Testing second-order perturbation theory for a quadratic-plus-quartic potential in two dimensions

(a) A particle in two dimensions has H = −∇² + V with V = r⁴/3 + r²/3 (ħ²/2m = 1). E₀ is its lowest energy with angular momentum ℓ = 3. Let C be the energy through second order in P = r⁴/3 − 2r²/3. First order is too high and the second-order term is negative, which suggests E₀ ≥ C. Prove or refute this.
(b) As in (a), with V = r⁴/3 − r² and P = r⁴/3 − 2r².

Bounds are rounded outwards (lower ones down, upper ones up), and in the proof C is rounded towards E₀. Gaps and percentages come from the rounded numbers as printed.

(a) Writing ψ = r³e^(3iθ)f(r) makes f a radial function in 8 dimensions, with ∇²f = f″ + 7f′/r and weight r⁷.

Without P the state is φ = e^(−r²/2), at energy 8. Averaging over the normalized φ², ⟨rⁿ⁺²⟩/⟨rⁿ⟩ = (n + 8)/2, so ⟨r²⟩ = 4, ⟨r⁴⟩ = 20, ⟨r⁶⟩ = 120 and ⟨r⁸⟩ = 840. Then the first order is ⟨r⁴/3 − 2r²/3⟩ = 20/3 − 8/3 = 4. The correction gφ solves −∇²g + 2rg′ = −r⁴/3 + 2r²/3 + 4, and matching powers gives g = −r⁴/24 − r²/4. The second order is
  ⟨g(P − 4)⟩ = ⟨−r⁸/72 − r⁶/18 + r⁴/3 + r²⟩ = −35/3 − 20/3 + 20/3 + 4 = −23/3
so C = 8 + 4 − 23/3 = 13/3 < 4.3334.

For real W(r), integrating ‖f′ + Wf‖² by parts gives H = A†A + U, with A = d/dr + W and U = V + div W − W², where div W = W′ + 7W/r (it is enough to treat f that vanish near r = 0). As A†A ≥ 0, E₀ ≥ inf U, and a number lies under U if the difference can be written with no negative term. With W = ar, U = r⁴/3 + (1/3 − a²)r² + 8a, and inf U is largest near a = 1.47. For W = 3r/2,
  div W = 12 and W² = 9r²/4
  U = r⁴/3 − 23r²/12 + 12
  U − 46/5 = r⁴/3 − 23r²/12 + 14/5 = (1/3)(r² − 23/8)² + 43/960 ≥ 0
so E₀ ≥ 46/5 = 9.2. That exceeds C, so the claim is true here.

Upper bound. The mean energy of any trial state is at least E₀. The state f = e^(−ar²/2) has ⟨rⁿ⁺²⟩/⟨rⁿ⟩ = (n + 8)/(2a), and kinetic energy 4a. So ⟨H⟩ = 4a + 20/(3a²) + 4/(3a), which has a minimum near a = 1.57, and a = 3/2 gives E₀ ≤ 6 + 80/27 + 8/9 = 266/27 < 9.8519.

A more flexible state does better. Take f = (1 + r²/2)φ with φ = e^(−r²), so that f′/φ = −r³ − r. Averaging over the normalized φ², ⟨rⁿ⁺²⟩/⟨rⁿ⟩ = (n + 8)/4, so ⟨r²⟩ = 2, ⟨r⁴⟩ = 5, ⟨r⁶⟩ = 15 and ⟨r⁸⟩ = 105/2. Then
  norm = ⟨r⁴/4 + r² + 1⟩ = 5/4 + 2 + 1 = 17/4
  kinetic = ⟨r⁶ + 2r⁴ + r²⟩ = 15 + 10 + 2 = 27
  potential = ⟨r⁸/12 + 5r⁶/12 + 2r⁴/3 + r²/3⟩ = 35/8 + 25/4 + 10/3 + 2/3 = 117/8
and E₀ ≤ (27 + 117/8)/(17/4) = 333/34 < 9.7942.

So 9.2000 ≤ E₀ ≤ 9.7942, a gap of 6.1% of the height above the bottom of the well. Numerically (uncertified) E₀ ≈ 9.78734. On the same scale the lower bound misses it by 6.0%, and the upper bounds 9.8519 and 9.7942 by 0.66% and 0.070%. C ≈ 4.33333 lies below the numerical E₀ by 56% of that scale.

(b) Without P the state is φ = e^(−r²/2), at energy 8. Averaging over the normalized φ², ⟨rⁿ⁺²⟩/⟨rⁿ⟩ = (n + 8)/2, so ⟨r²⟩ = 4, ⟨r⁴⟩ = 20, ⟨r⁶⟩ = 120 and ⟨r⁸⟩ = 840. Then the first order is ⟨r⁴/3 − 2r²⟩ = 20/3 − 8 = −4/3. The correction gφ solves −∇²g + 2rg′ = −r⁴/3 + 2r² − 4/3, and matching powers gives g = r²/12 − r⁴/24. The second order is
  ⟨g(P + 4/3)⟩ = ⟨−r⁸/72 + r⁶/9 − 2r⁴/9 + r²/9⟩ = −35/3 + 40/3 − 40/9 + 4/9 = −7/3
so C = 8 − 4/3 − 7/3 = 13/3 < 4.334.

With W = ar, U = r⁴/3 − (a² + 1)r² + 8a, and inf U is largest near a = 1.15. For W = r,
  div W = 8 and W² = r²
  U = r⁴/3 − 2r² + 8
  U − 5 = r⁴/3 − 2r² + 3 = (1/3)(r² − 3)² ≥ 0
so E₀ ≥ 5. That exceeds C, so the claim is true here.

Upper bound. Take f = φ = r e^(−3r²/4), so that f′/φ = 1/r − 3r/2. Averaging over the normalized φ², ⟨rⁿ⁺²⟩/⟨rⁿ⟩ = (n + 10)/3, so ⟨1/r²⟩ = 3/8, ⟨r²⟩ = 10/3 and ⟨r⁴⟩ = 40/3. Then
  kinetic = ⟨9r²/4 − 3 + 1/r²⟩ = 15/2 − 3 + 3/8 = 39/8
  potential = ⟨r⁴/3 − r²⟩ = 40/9 − 10/3 = 10/9
and E₀ ≤ 39/8 + 10/9 = 431/72 < 5.987.

A more flexible state does better. Take f = (1 + r²)φ with φ = e^(−5r²/6), so that f′/φ = r/3 − 5r³/3. Averaging over the normalized φ², ⟨rⁿ⁺²⟩/⟨rⁿ⟩ = 3(n + 8)/10, so ⟨r²⟩ = 12/5, ⟨r⁴⟩ = 36/5, ⟨r⁶⟩ = 648/25 and ⟨r⁸⟩ = 13608/125. Then
  norm = ⟨r⁴ + 2r² + 1⟩ = 36/5 + 24/5 + 1 = 13
  kinetic = ⟨25r⁶/9 − 10r⁴/9 + r²/9⟩ = 72 − 8 + 4/15 = 964/15
  potential = ⟨r⁸/3 − r⁶/3 − 5r⁴/3 − r²⟩ = 4536/125 − 216/25 − 12 − 12/5 = 1656/125
and E₀ ≤ (964/15 + 1656/125)/13 = 2236/375 < 5.963.

So 5.000 ≤ E₀ ≤ 5.963, a gap of 14% of the height above the bottom of the well (6.70). Numerically (uncertified) E₀ ≈ 5.9465. On the same scale the lower bound misses it by 14%, and the upper bounds 5.987 and 5.963 by 0.60% and 0.25%. C ≈ 4.3333 lies below the numerical E₀ by 24% of that scale.